Moment bounds for a ligand-bridged chain of ions of spin 1, 1/2 and 1

The cluster has seven orbitals and nine electrons, with model parameters in eV:
- ions A and C: orbitals d₁ and d₂ at ε = −3.4; U = 4, J = 0.8
- ligands L and M: orbital p at ε = 0; no interaction
- ion B: orbital d₁ at ε = −1; U = 4
Each atom has Σ εᵢnᵢ + U Σ nᵢ↑nᵢ↓, plus Kanamori's (U − 5J/2)nᵢnⱼ − 2J Sᵢ·Sⱼ + J(c†ᵢ↑c†ᵢ↓cⱼ↓cⱼ↑ + h.c.) for each pair of its orbitals. The hopping −t Σσ (c†ᵢσ cⱼσ + h.c.) has t = 1.5 for A(d₁)–L(p), B(d₁)–L(p), B(d₁)–M(p) and C(d₁)–M(p).

E(S) is this finite model's lowest energy with total spin S, measured from −11.4 eV, the rounded minimum without hopping. Do high-degree operators on single atoms or bilinears between atoms give the better lower bound?

Bounds are rounded outwards (lower ones down, upper ones up). Gaps and percentages come from the printed numbers, and those marked ≤ are rounded up.

Writing n(s) for n electrons with spin s, the interacting atoms have these lowest energies at and near their fillings:
- A and C: 1(1/2) at −3.4; 2(0) at −3.6; 2(1) at −5.2; 3(1/2) at −2.2
- B: 0(0) at 0; 1(1/2) at −1; 2(0) at 2

Without hopping, a lowest state has 2(1) on A, 2(0) on L, 1(1/2) on B, 2(0) on M and 2(1) on C, at −5.2 − 1 − 5.2. With it, numerical eigenvectors give E(1/2) ≤ −2.69621, E(3/2) ≤ −2.80126 and E(5/2) ≤ −2.12132. For certified lower bounds we minimize ⟨H⟩ over symmetric moments that make ⟨X†Y⟩ positive semidefinite for X and Y in one list for the whole cluster, in a state annihilated by Σnᵢ − 9, by the total Sᶻ − S and S⁺, and by operators that lead to an impossible sector. The list always has 1, c, c† and the bilinears within each atom.

One route adds the bilinears between atoms, which gives the D, Q and G conditions. The other makes each interacting atom's density matrix positive, and adds the spin-½ parts of its cubic operators c†cc and quintic ones c†c†ccc, with adjoints, in which just one orbital, a hopping one, appears an odd number of times. For example, with A's orbitals numbered in order, the commutator of c₁↑ with that atom's energy is −3.4c₁↑ + 4n₁↓c₁↑ + 1.6n₂↑c₁↑ + 2.4n₂↓c₁↑ − 0.8S⁻₂c₁↓ + 0.8c†₁↓c₂↓c₂↑. Spin dressing adds Sᶻc↑ + S⁻c↓, with an ion's spin and another atom's hopping electron.

constraints | moments for each S | seconds | E(1/2) ≥ | E(3/2) ≥ | E(5/2) ≥ | gap/|E(3/2)|
atomic density matrices | 98, 98, 98 | 0.2 | −4.157 | −3.611 | −2.12133 | 29%
those + cubic | 162, 162, 162 | 0.4 | −3.048 | −2.932 | −2.12133 | 4.7%
those + cubic + quintic | 254, 254, 254 | 0.7 | −3.038 | −2.911 | −2.12133 | 3.9%
DQG | 367, 367, 367 | 1.3 | −2.7727 | −2.80132 | −2.12133 | ≤0.01%
DQG + atomic density matrices | 372, 372, 372 | 1.8 | −2.7727 | −2.80127 | −2.12133 | ≤0.01%
both routes | 492, 492, 492 | 2.9 | −2.7636 | −2.80127 | −2.12133 | ≤0.01%
both + spin dressing | 709, 709, 709 | 6.4 | −2.7355 | −2.80127 | −2.12133 | ≤0.01%

For the quartet, which hopping takes down to −2.80 eV, DQG ends within 0.06 meV, while the atomic route leaves 109.74 meV. The trial states put the doublet 105.05 meV above the quartet, and the table proves at least 65.76 meV. These are some uncertified optimal moments for S = 3/2, each rounded on its own, where a hop is Σσ (c†c + h.c.).

mean of | first row | with cubic | DQG | last row | trial state, symmetrized
electrons in A(d₁) | 1.193 | 1.162 | 1.236 | 1.236 | 1.236
electrons in A(d₂) | 1.141 | 1.107 | 1.000 | 1.000 | 1.000
electrons in L(p) | 1.666 | 1.648 | 1.660 | 1.660 | 1.660
electrons in B(d₁) | 1.000 | 1.166 | 1.209 | 1.209 | 1.209
spin squared on A | 1.583 | 1.614 | 1.668 | 1.668 | 1.668
spin squared on B | 0.750 | 0.578 | 0.520 | 0.520 | 0.520
hop A(d₁)–L(p) | 0.896 | 0.900 | 0.870 | 0.870 | 0.870
hop L(p)–B(d₁) | 0.976 | 0.863 | 0.845 | 0.845 | 0.845
spin product of A and B | −0.220 | −0.210 | −0.377 | −0.377 | −0.377

Scaling every hopping changes the comparison as follows, leaving out S = 5/2 (within 1 meV throughout).

S | factor | E(S) ≤ | with cubic | gap | DQG | gap
1/2 | 0.25 | −0.1853 | −0.1903 | 2.7% | −0.1866 | 0.70%
1/2 | 0.5 | −0.7213 | −0.7825 | 8.5% | −0.7361 | 2.1%
1/2 | 2 | −9.3969 | −9.811 | 4.4% | −9.4518 | 0.58%
1/2 | 4 | −25.2353 | −25.527 | 1.2% | −25.2547 | 0.077%
3/2 | 0.25 | −0.18644 | −0.1895 | 1.6% | −0.18645 | ≤0.01%
3/2 | 0.5 | −0.73597 | −0.7702 | 4.7% | −0.73598 | ≤0.01%
3/2 | 2 | −8.74648 | −8.875 | 1.5% | −8.74651 | ≤0.01%
3/2 | 4 | −21.79963 | −21.8841 | 0.39% | −21.79964 | ≤0.01%